13 spin-½ electrons on Haldane's sphere at 2l = 11 with V₀, V₁ and V₂ repulsion, total spin 5/2

N = 13 spin-½ electrons share the 12 orbitals of one Landau level on a sphere, a finite shell with l = 11/2. That is one flux quantum below the value 2l = N − 1 of the ferromagnetic ν = 1 state. With n_m the number of pairs of angular momentum 2l − m (spin triplets for odd m, singlets otherwise), and Haldane's pseudopotentials V_m as coefficients,
H = n₀ + 0.5 n₁ + 0.25 n₂.
Bound the lowest energy E with total spin S = 5/2.

Bounds are rounded outwards (lower ones down, upper ones up), and the certificate's constant down. Gaps come from the printed numbers, and the shares of the excess are rounded to sum to 100%.

The 12 numbers n_m ≥ 0 sum to 78, of which S(S + 1)/2 + 3N(N − 2)/8 = 58 are triplets. Spread evenly over the pair states they give 16.343, the mean energy of all 94,380 states with S = S_z = 5/2. The best S = 5/2 vector in 5,289 occupation states (2 s) gives E ≤ 13.653. Gaps to the upper bound are given as shares of the 2.690 gained below that mean.

Minimizing ⟨H⟩ over mean n_m, under conditions that every state obeys, bounds E from below. The rank-k density multipole has the square G_k = 13 + 2 Σ R_k(m) n_m ≥ 0, where the 6j symbol in R_k(m) = 12(−1)^m{11/2 11/2 11−m; 11/2 11/2 k} makes it a polynomial in x = (11 − m)(12 − m)/71.5 − 1: R₁ = x, R₂ = (429 x² + 6 x − 143)/280. The spin density gives G′_k = 39 + 2 (Σ_triplet − 3 Σ_singlet) R_k n_m ≥ 0. The eleven holes form h_m = n_m − (1/12) w_m ≥ 0 pairs in a channel of w_m states, so n₀ ≥ 23/12, n₁ ≥ 21/4, n₂ ≥ 19/12 and so on.
The G_k with k ≤ 1 leave the bound at the trivial 0.
With G₁ and G₂ alone, the minimum 9.514 has n₁ ≈ 17.77, n₂ ≈ 2.51, n₃ ≈ 40.23 and n₁₀ ≈ 17.49, where R₂ ≈ −0.055, −0.403, −0.510, 0.916 and G₁ = G₂ = 0.
With G₁, …, G₃ alone, the minimum 10.643 has n₀ ≈ 10.64, n₃ ≈ 49.63, n₈ ≈ 6.49, n₉ ≈ 8.37 and n₁₀ ≈ 2.87, where R₃ ≈ 0.363, −0.049, −0.167, −0.532, −0.832 and G₁ = G₂ = G₃ = 0.
With G₁, …, G₆ alone, the minimum 10.748 has n₀ ≈ 10.75, n₃ ≈ 48.77, n₆ ≈ 1.70, n₇ ≈ 5.79, n₁₀ ≈ 7.55 and n₁₁ ≈ 3.44, where R₆ ≈ 0.025, −0.275, 0.340, −0.087, 0.413, 1.000 and G₁ = G₂ = G₃ = G₆ = 0.
With G₁, …, G₈ alone, the minimum 12.267 has n₀ ≈ 7.54, n₁ ≈ 7.66, n₂ ≈ 3.58, n₃ ≈ 28.74, n₄ ≈ 8.88, n₅ ≈ 7.75, n₉ ≈ 9.91 and n₁₁ ≈ 3.94, where R₈ ≈ 0.001, −0.016, 0.083, −0.241, 0.394, −0.275, −0.510, 1.000 and G₁ = G₂ = G₃ = G₆ = G₇ = G₈ = 0.
Each row gives the bound, and the multipole that its minimum violates most (relative to its constant term), both from unrounded n_m.
conditions | E ≥ | gap | worst multipole | time
G_k, k ≤ 1 | 0.000 | 508% | G₂ = −61 | <1 ms
G_k, k ≤ 2 | 9.514 | 154% | G₃ = −37 | <1 ms
G_k, k ≤ 3 | 10.643 | 112% | G′₂ = −74 | 1 ms
G_k, k ≤ 4 | 10.643 | 112% | G′₂ = −74 | 1 ms
G_k, k ≤ 5 | 10.643 | 112% | G′₂ = −74 | 1 ms
G_k, k ≤ 6 | 10.748 | 108% | G₇ = −40 | 1 ms
G_k, k ≤ 8 | 12.267 | 52% | G₁₁ = −7.2 | 2 ms
G_k, k ≤ 10 | 12.267 | 52% | G₁₁ = −7.2 | 2 ms
G_k, k ≤ 11 | 12.344 | 49% | G′₈ = −2.0 | 2 ms
all G_k, G′_k | 12.364 | 48% | all ≥ 0 | 4 ms
+ holes | 12.472 | 44% | all ≥ 0 | 6 ms

A rounded certificate for the full linear program subtracts
0.2839 G₁ + 0.1979 G₂ + 0.0434 G₃ + 0.0299 G₆ + 0.051 G₇ + 0.0229 G₈ + 0.0074 G₁₁ + 0.0662 h₆ + 0.0353 h₇ + 0.0199 h₈ + 0.0232 (triplets − 58)
from H, leaving the constant −6.77589 and pair energies ≥ 0.24664. So E ≥ 78·0.24664 − 6.77589 ≥ 12.462. The best trial state's excess of 1.191 over that sits, by unrounded values, in G₇ (20%), h₆ (19%), h₇ (13%), G₈ (11%), G₆ (9%) and G₂ (8%), with the other 20% in smaller terms. The unrounded certificate, which isn't printed, proves the stronger 12.472.

For cubic O, O†O + OO† has no three-body part, so it constrains the n_m too. Its positivity for O = a†a†a† (T1: 28 blocks up to 4×4, 30 ms) gives 12.778 (gap 33%). Adding O = a†a†a (T2: 33 blocks up to 12×12, 90 ms) gives 13.436 (gap 8.1%). In all, 13.436 ≤ E ≤ 13.653, with the lower bound from the run with T2, whose own certificate isn't printed.

The mean n_m for m ≤ 9 at each optimum, and the structure factor from all the unrounded n_m (uncertified):
m | x | spread evenly | linear program | + T1, T2 | best trial
0 | 0.85 | 5.90 | 6.23 | 5.50 | 1.92
1 | 0.54 | 18.45 | 10.63 | 13.26 | 21.32
2 | 0.26 | 4.87 | 3.69 | 5.22 | 4.30
3 | 0.01 | 14.94 | 26.59 | 21.33 | 15.18
4 | −0.22 | 3.85 | 7.24 | 4.17 | 4.92
5 | −0.41 | 11.42 | 8.03 | 10.67 | 10.48
6 | −0.58 | 2.82 | 0.92 | 2.15 | 4.38
7 | −0.72 | 7.91 | 2.25 | 6.06 | 6.74
8 | −0.83 | 1.79 | 0.58 | 1.76 | 3.09
9 | −0.92 | 4.39 | 8.03 | 5.21 | 3.58
G_k/13 for k = 1, …, 11, linear program: 0, 0, 0, 2.88, 0.37, 0, 0, 0, 0.61, 0.92, 0.
+ T1, T2: 0.00, 0.09, 0.33, 1.55, 0.65, 0.35, 0.14, 0.19, 0.36, 0.58, 0.36.
Best trial: 0.02, 0.04, 0.08, 0.13, 0.19, 0.27, 0.35, 0.44, 0.54, 0.64, 0.74.

The same conditions, spin by spin:
S | E ≥ | E ≤
1/2 | 13.517 | 13.648
3/2 | 13.487 | 13.650
5/2 | 13.436 | 13.653
7/2 | 13.365 | 13.658
9/2 | 13.273 | 13.646
11/2 | 13.178 | 13.688
No spin is excluded for the ground state. A Zeeman term −B S_z forces S = 11/2 when B > 0.415.